20 spin-½ electrons on Haldane's sphere at 2l = 13 with Coulomb repulsion in the n = 1 level, total spin 3

N = 20 spin-½ electrons share the 14 orbitals of one Landau level on a sphere, a finite shell with l = 13/2. That is one flux quantum below the value 2l = (3/4) N − 1 of the singlet ν = 4/3 state. With n_m the number of pairs of angular momentum 2l − m (spin triplets for odd m, singlets otherwise), and Haldane's pseudopotentials V_m as coefficients,
H = 0.7294 n₀ + 0.5104 n₁ + 0.5809 n₂ + 0.4114 n₃ + 0.3508 n₄ + 0.3157 n₅ + 0.2924 n₆ + 0.2759 n₇ + 0.2638 n₈ + 0.2549 n₉ + 0.2484 n₁₀ + 0.2439 n₁₁ + 0.241 n₁₂ + 0.2396 n₁₃.
These are the rounded values for 1/r (in units of e²/εℓ) in the n = 1 Landau level, with r the chord in magnetic lengths ℓ and radius √(11/2). There is no neutralizing background. Bound the lowest energy E with total spin S = 3.

Bounds are rounded outwards (lower ones down, upper ones up), and the certificate's constant down. Gaps come from the printed numbers, and the shares of the excess are rounded to sum to 100%.

The 14 numbers n_m ≥ 0 sum to 190, of which S(S + 1)/2 + 3N(N − 2)/8 = 141 are triplets. Spread evenly over the pair states they give 75.932, the mean energy of all 45,045 states with S = S_z = 3. The best S = 3 vector in 2,118 occupation states (2 s) gives E ≤ 75.149. Gaps to the upper bound are given as shares of the 0.783 gained below that mean.

Minimizing ⟨H⟩ over mean n_m, under conditions that every state obeys, bounds E from below. The rank-k density multipole has the square G_k = 20 + 2 Σ R_k(m) n_m ≥ 0, where the 6j symbol in R_k(m) = 14(−1)^m{13/2 13/2 13−m; 13/2 13/2 k} makes it a polynomial in x = (13 − m)(14 − m)/97.5 − 1: R₁ = x, R₂ = (195 x² + 2 x − 65)/128. The spin density gives G′_k = 60 + 2 (Σ_triplet − 3 Σ_singlet) R_k n_m ≥ 0. The eight holes form h_m = n_m − (3/7) w_m ≥ 0 pairs in a channel of w_m states, so n₀ ≥ 81/7, n₁ ≥ 225/7, n₂ ≥ 69/7 and so on.
With G₁ alone, the minimum 68.628 has n₁ = 249/7, n₄ = 49 and n₅ = 738/7, where R₁ ≈ 0.600, −0.077, −0.262 and G₁ = 0.
With G₁ and G₂ alone, the minimum 71.323 has n₁ ≈ 70.18, n₅ ≈ 70.82, n₆ ≈ 26.02 and n₁₂ ≈ 22.98, where R₂ ≈ 0.050, −0.408, −0.238, 0.938 and G₁ = G₂ = 0.
With G₁, …, G₅ alone, the minimum 72.613 has n₀ ≈ 5.91, n₁ ≈ 53.38, n₃ ≈ 12.60, n₄ ≈ 43.09, n₅ ≈ 27.51, n₉ ≈ 44.10 and n₁₁ ≈ 3.42, where R₅ ≈ 0.111, −0.400, 0.326, −0.058, −0.350, 0.441, −0.212 and G₁ = G₂ = G₃ = G₄ = G₅ = 0.
With G₁, …, G₆ alone, the minimum 73.250 has n₀ ≈ 7.60, n₁ ≈ 47.39, n₃ ≈ 31.58, n₄ ≈ 35.94, n₇ ≈ 38.23, n₈ ≈ 5.46, n₉ ≈ 14.76 and n₁₃ ≈ 9.04, where R₆ ≈ 0.044, −0.242, −0.058, −0.354, 0.322, −0.016, −0.378, 1.000 and G₁ = G₂ = G₃ = G₄ = G₅ = G₆ = 0.
Each row gives the bound, and the multipole that its minimum violates most (relative to its constant term), both from unrounded n_m.
conditions | E ≥ | gap | worst multipole | time
G_k, k ≤ 1 | 68.628 | 833% | G₂ = −111 | 1 ms
G_k, k ≤ 2 | 71.323 | 489% | G₅ = −133 | 1 ms
G_k, k ≤ 3 | 71.323 | 489% | G₅ = −133 | 2 ms
G_k, k ≤ 4 | 71.323 | 489% | G₅ = −133 | 2 ms
G_k, k ≤ 5 | 72.613 | 324% | G₆ = −75 | 3 ms
G_k, k ≤ 6 | 73.250 | 243% | G₇ = −58 | 4 ms
G_k, k ≤ 8 | 74.070 | 138% | G₉ = −49 | 5 ms
G_k, k ≤ 10 | 74.298 | 109% | G₁₁ = −30 | 7 ms
G_k, k ≤ 12 | 74.307 | 108% | G′₂ = −53 | 9 ms
all G_k, G′_k | 74.309 | 107% | all ≥ 0 | 20 ms
+ holes | 74.971 | 23% | all ≥ 0 | 30 ms
Onsager's choice, subtracting the potential's own multipole expansion, gives 74.298 (gap 109%).

A rounded certificate for the full linear program subtracts
0.10423 G₁ + 0.01832 G₂ + 0.01264 G₅ + 0.00125 G₆ + 0.1345 h₀ + 0.12308 h₂ + 0.00915 h₆ + 0.00433 h₈ + 0.01509 h₁₀ + 0.02071 h₁₁ + 0.03936 h₁₂ + 0.03997 h₁₃ + 0.0067 (triplets − 141)
from H, leaving the constant 1.345110 and pair energies ≥ 0.387494. So E ≥ 190·0.387494 + 1.345110 ≥ 74.968. The best trial state's excess of 0.181 over that sits, by unrounded values, in G₅ (28%), G₂ (21%), h₁₁ (12%), h₂ (10%), h₆ (5%) and h₀ (5%), with the other 19% in smaller terms. The unrounded certificate, which isn't printed, proves the stronger 74.971.

For cubic O, O†O + OO† has no three-body part, so it constrains the n_m too. Its positivity for O = a†a†a† (T1: 34 blocks up to 5×5, 60 ms) leaves the bound as it is. Adding O = a†a†a (T2: 39 blocks up to 14×14, 0.2 s) gives 75.044 (gap 13%). In all, 75.044 ≤ E ≤ 75.149, with the lower bound from the run with T2, whose own certificate isn't printed.

The mean n_m for m ≤ 9 at each optimum, and the structure factor from all the unrounded n_m (uncertified):
m | x | spread evenly | linear program | + T1, T2 | best trial
0 | 0.87 | 12.60 | 11.57 | 11.57 | 11.63
1 | 0.60 | 38.74 | 38.68 | 38.30 | 37.92
2 | 0.35 | 10.73 | 9.86 | 9.86 | 10.01
3 | 0.13 | 32.54 | 27.63 | 30.37 | 32.22
4 | −0.08 | 8.87 | 12.14 | 10.24 | 9.63
5 | −0.26 | 26.34 | 30.85 | 29.05 | 27.39
6 | −0.43 | 7.00 | 6.43 | 7.35 | 7.47
7 | −0.57 | 20.14 | 20.64 | 20.79 | 20.72
8 | −0.69 | 5.13 | 4.71 | 5.56 | 5.39
9 | −0.79 | 13.95 | 15.49 | 14.07 | 13.84
G_k/20 for k = 1, …, 12, linear program: 0, 0, 0.64, 0.17, 0, 0, 0.51, 0.61, 0.23, 0.25, 0.16, 0.08.
+ T1, T2: 0.00, 0.04, 0.54, 0.18, 0.10, 0.16, 0.35, 0.38, 0.25, 0.20, 0.21, 0.21.
Best trial: 0.002, 0.10, 0.38, 0.25, 0.20, 0.22, 0.26, 0.26, 0.25, 0.23, 0.22, 0.24.

The same conditions, spin by spin:
S | E ≥ | E ≤
0 | 75.041 | 75.145
1 | 75.041 | 75.156
2 | 75.042 | 75.164
3 | 75.044 | 75.149
4 | 75.061 | 75.109
No spin is excluded for the ground state. A Zeeman term −B S_z forces S = 4 when B > 0.065.